Temple and Lehmann bounds for the log-cosh potential in the g wave

In the continuum in three dimensions, H = −∇² + V(r) (ħ = 1, mass ½), with V(r) = 20 ln(cosh(r)). Bound the lowest level E with ℓ = 4, using N-term polynomials in r times r⁵ e^(−3.5r) or in r² times r⁵ e^(−1.25r²) as reduced radial functions. Errors are relative to the kinetic energy.

Bounds are rounded outwards (lower ones down, upper ones up), and Temple's parameter ρ is rounded down. Errors and the gap come from the printed numbers.

Temple's bound, E ≥ ⟨H⟩ − σ²/(ρ − ⟨H⟩) with σ² = ⟨H²⟩ − ⟨H⟩², follows from (H − E)(H − ρ) ≥ 0. It needs a ρ above ⟨H⟩ and no higher than the rest of this sector's spectrum. Interval arithmetic shows V + 20/r² ≥ 86.8086 + 1.711989/sinh²(0.3r) − 83.7 sech²(0.3r). That Pöschl–Teller potential, a constant plus α²s(s − 1)/sinh²(αr) − α²b(b + 1) sech²(αr) with α = 0.3, s = 4.89 and b = 30, adds −α²(b − s − 2n)² to that constant for n nodes. It therefore has its second level at 86.8086 − (0.3·23.11)² ≈ 38.742, so take ρ = 38.7. For reference, node counting gives 30.1219930 < E < 30.1219931, with a kinetic energy near 13.2. The tables give the N-term Ritz upper bound, that state's variance and Temple bound, and Lehmann's lower bound. Brackets give errors from the middle of the node count's interval.

For u = r⁵ e^(−3.5r), Hu/u = 35/r − 12.25 + 20 ln(cosh(r)). ⟨1/r⟩ = 0.7 and ⟨ln(cosh(r))⟩ ≈ 0.938146, so ⟨H⟩ ≈ 31.0129. The square is 1225/r² − 857.5/r + 150.0625 + 400 ln²(cosh(r)) + 1400 ln(cosh(r))/r − 490 ln(cosh(r)), so ⟨H²⟩ ≈ 666.944 − 600.250 + 150.063 + 426.609 + 795.343 − 459.692 ≈ 979.02 and σ² ≈ 17.22. Temple subtracts 17.22/7.687 ≈ 2.240.
With u normalized and ru added, the matrices of 1, H and H² are S ≈ [[1, 1.57143], [1.57143, 2.69388]], H ≈ [[31.0129, 49.3194], [49.3194, 87.6965]] and G ≈ [[979.017, 1575.64], [1575.64, 2931.07]]. From the unrounded entries, Ritz's equation is λ² − 72.3317λ + 1279.89 ≈ 0. Lehmann's bound, the best Temple bound in the span, is the root below ρ of det(G − ρH − λ(H − ρS)), here λ² − 89.8174λ + 1757.51 ≈ 0.
N | Ritz | its σ² | its Temple bound | Lehmann
1 | 31.02 (6.8%) | 17.2 | 28.7 (11%) | 28.7 (11%)
2 | 30.87 (5.7%) | 18.8 | 28.4 (13%) | 28.8 (10%)
3 | 30.35 (1.7%) | 5.46 | 29.69 (3.3%) | 29.92 (1.5%)
4 | 30.161 (0.30%) | 2.09 | 29.91 (1.6%) | 30.00 (0.92%)
6 | 30.1316 (0.073%) | 0.435 | 30.080 (0.32%) | 30.107 (0.11%)
8 | 30.1236 (0.012%) | 0.144 | 30.106 (0.12%) | 30.1152 (0.051%)
At N = 8 (1.8 s), the Ritz state's innermost 1% of probability carries 66% of σ², and its outermost 1% carries 17%.

For u = r⁵ e^(−1.25r²), Hu/u = 27.5 − 6.25r² + 20 ln(cosh(r)). ⟨r²⟩ = 2.2 and ⟨ln(cosh(r))⟩ ≈ 0.82024661, so ⟨H⟩ ≈ 30.1549322. The square is 756.25 − 343.75r² + 39.0625r⁴ + 400 ln²(cosh(r)) + 1100 ln(cosh(r)) − 250r² ln(cosh(r)), so ⟨H²⟩ ≈ 756.250000 − 756.250000 + 223.437500 + 299.871811 + 902.271268 − 515.845214 ≈ 909.735365 and σ² ≈ 0.41543. Temple subtracts 0.41543/8.5451 ≈ 0.04862.
Adding r²u gives S ≈ [[1, 2.2], [2.2, 5.72]], H ≈ [[30.1549, 66.0176], [66.0176, 178.884]] and G ≈ [[909.735, 1979.57], [1979.57, 5650.43]]. From the unrounded entries, Ritz's equation is λ² − 69.19618λ + 1177.167 ≈ 0. Lehmann's is λ² − 75.51718λ + 1367.211 ≈ 0.
N | Ritz | its σ² | its Temple bound | Lehmann
1 | 30.155 (0.25%) | 0.415 | 30.106 (0.12%) | 30.106 (0.12%)
2 | 30.142 (0.15%) | 0.3424 | 30.101 (0.16%) | 30.110 (0.091%)
3 | 30.12210863 (0.00088%) | 0.003848479 | 30.12165 (0.0026%) | 30.12166 (0.0025%)
4 | 30.1221054 (0.00085%) | 0.003909 | 30.12164 (0.0027%) | 30.12168 (0.0024%)
6 | 30.1219942 (8.7×10⁻⁶%) | 0.0000584 | 30.1219873 (0.000044%) | 30.1219875 (0.000042%)
At N = 6 (2.2 s), the Ritz state's innermost 1% of probability carries 26% of σ², and its outermost 1% carries 31%.

With ρ = 38.7, the tables give at best 30.1219875 ≤ E ≤ 30.1219942, a gap of 0.000051%.